14 strictly correlated electrons in a dome-shaped dot

In the continuous plane, 14 electrons have a density ρ ∝ (1 − r²/4)² for r < 2. Pairs at distance d repel with w = 1/d − 1/√(d² + 16). V is the least mean repulsion of any plan, a joint distribution of the 14 positions with density ρ.

Bounds on V are rounded outwards (lower ones down, upper ones up), and percentages come from the printed numbers unless stated otherwise.

A first bound uses only ∫r²ρ = 14·1 = 14. As Σ_{i<j} d² = 14Σ|r_i|² − |Σr_i|², the mean d² of the 91 pairs is at most (2/13)·14 ≈ 2.154, and since w is falling and convex in d², V is at least 91 times w at that d²: V ≥ 40.6.

Upper bounds. The mean number N(r) within r is 1, 2, … at r = 0.312, 0.448, 0.556, 0.651, 0.740, 0.825, 0.908, 0.992, 1.08, 1.17, 1.27, 1.38, 1.53. Cut ρ into 2800 thin annuli of equal weight, deal them into 200 equally likely configurations, optimize each one's angles and rotate it at random. Placing electrons at N(r) = t, 1 + t, 2 + t, … for 0 < t < 1 gives V ≤ 59.824, the zigzag t, 2 − t, 2 + t, 4 − t, 4 + t, … gives 59.660, and annealing the deal gives 59.610 (17 s).

Lower bounds. Suppose w ≥ g = u(r) + u(r′) + Σ_{l≤L} K_l(r, r′) cos lθ at all radii and mutual angles θ, where each kernel K_l is positive semidefinite. Summed over all pairs and self-pairs, its term is a sum of squared multipole moments, which average at least those of ρ (zero for l > 0). So V ≥ 13∫ρu + ½∬ρρK₀ − ½Σ∫ρK_l(r, r). A semidefinite program finds g in 20 radial splines, and interval arithmetic checks it everywhere, lowering it slightly where needed. Gaps to the best plan are relative to its repulsion:
L | unknowns | V ≥ | gap | time | g at r = r′ = 0.91
0 | 210 | 35.046 | 41% | 5 s | 0.322
1 | 420 | 49.885 | 16% | 7 s | 0.537 + 0.326 cos θ
2 | 630 | 55.686 | 6.6% | 7 s | 0.669 + 0.515 cos θ + 0.169 cos 2θ
3 | 840 | 58.095 | 2.5% | 7 s | 0.757 + 0.648 cos θ + 0.273 cos 2θ + 0.093 cos 3θ
4 | 1050 | 59.081 | 0.89% | 8 s | 0.816 + 0.739 cos θ + 0.345 cos 2θ + 0.149 cos 3θ + 0.050 cos 4θ
6 | 1470 | 59.535 | 0.13% | 10 s | 0.876 + 0.837 cos θ + 0.427 cos 2θ + 0.214 cos 3θ + 0.099 cos 4θ + 0.039 cos 5θ + 0.010 cos 6θ
8 | 1890 | 59.544 | 0.11% | 17 s | 0.882 + 0.846 cos θ + 0.435 cos 2θ + 0.222 cos 3θ + 0.105 cos 4θ + 0.044 cos 5θ + 0.014 cos 6θ + 0.002 cos 7θ
Terms of g under 0.0005 in size are left out.

So 59.544 ≤ V ≤ 59.610. What follows is uncertified. In the best plan, multipole fluctuations account for 4% of the unrounded gap (l = 0), 9% (l = 1), 10% (l = 2), 5% (l = 3), 4% (l = 4) and 3% (l = 5). The rest is any other l, w − g on the plan's pairs, and discretization.

The bound's derivative approximates the Kantorovich potential v = δV/δρ; a trap −v would balance the repulsion. The last three columns are averages over the best plan, for an electron at r and for the count within r:
r | N(r) | ρ | v − v(1.7) | outward force | distance to nearest neighbour | count's variance
0.14 | 0.20 | 3.3 | 8.70 | 1.7 | 0.55 | 0.2
0.24 | 0.60 | 3.2 | 8.50 | 2.8 | 0.55 | 0.2
0.45 | 2.02 | 3.0 | 7.72 | 4.7 | 0.56 | 0.5
0.6 | 3.45 | 2.8 | 6.94 | 5.7 | 0.60 | 0.2
0.73 | 4.88 | 2.5 | 6.13 | 6.6 | 0.61 | 0.5
0.85 | 6.30 | 2.2 | 5.30 | 7.1 | 0.62 | 0.2
0.97 | 7.74 | 2.0 | 4.42 | 7.6 | 0.65 | 0.6
1.1 | 9.25 | 1.6 | 3.46 | 7.2 | 0.70 | 1.2
1.2 | 10.33 | 1.4 | 2.76 | 6.8 | 0.71 | 0.9
1.4 | 12.14 | 0.87 | 1.50 | 5.8 | 0.80 | 1.0
1.6 | 13.35 | 0.43 | 0.449 | 4.7 | 0.89 | 0.5
1.7 | 13.70 | 0.26 | 0 | 4.2 | 0.96 | 0.4

How closely the rounded series for g follow w at r = r′ = 0.91 (rounded and not yet lowered, they can slightly exceed it):
θ | w | L = 1 | L = 2 | L = 4 | L = 8
15° | 3.960 | 0.852 | 1.313 | 1.959 | 2.296
30° | 1.875 | 0.819 | 1.200 | 1.603 | 1.726
45° | 1.189 | 0.768 | 1.033 | 1.183 | 1.189
60° | 0.855 | 0.700 | 0.842 | 0.839 | 0.850
75° | 0.662 | 0.621 | 0.656 | 0.628 | 0.660
90° | 0.539 | 0.537 | 0.500 | 0.521 | 0.538
105° | 0.457 | 0.453 | 0.389 | 0.456 | 0.455
120° | 0.402 | 0.374 | 0.327 | 0.398 | 0.402
150° | 0.340 | 0.255 | 0.307 | 0.324 | 0.340
180° | 0.322 | 0.211 | 0.323 | 0.323 | 0.322

Each program's dual is a relaxed pair distribution. In any plan 14 + 2⟨Σ_{i<j} cos lθ⟩ is a mean square, but these distributions need to keep it nonnegative only for l ≤ L:
l | L = 1 | L = 2 | L = 4 | L = 8 | plan
1 | 0.3 | 0.1 | 0.4 | 0.3 | 0.4
2 | −162 | 1.4 | 0.5 | 1.0 | 0.8
3 | 52 | −151 | 0.9 | 0.6 | 0.7
4 | 177 | 62 | 8 | 5 | 4
5 | −45 | 30 | −96 | 11 | 11
6 | −128 | 149 | 77 | 4 | 5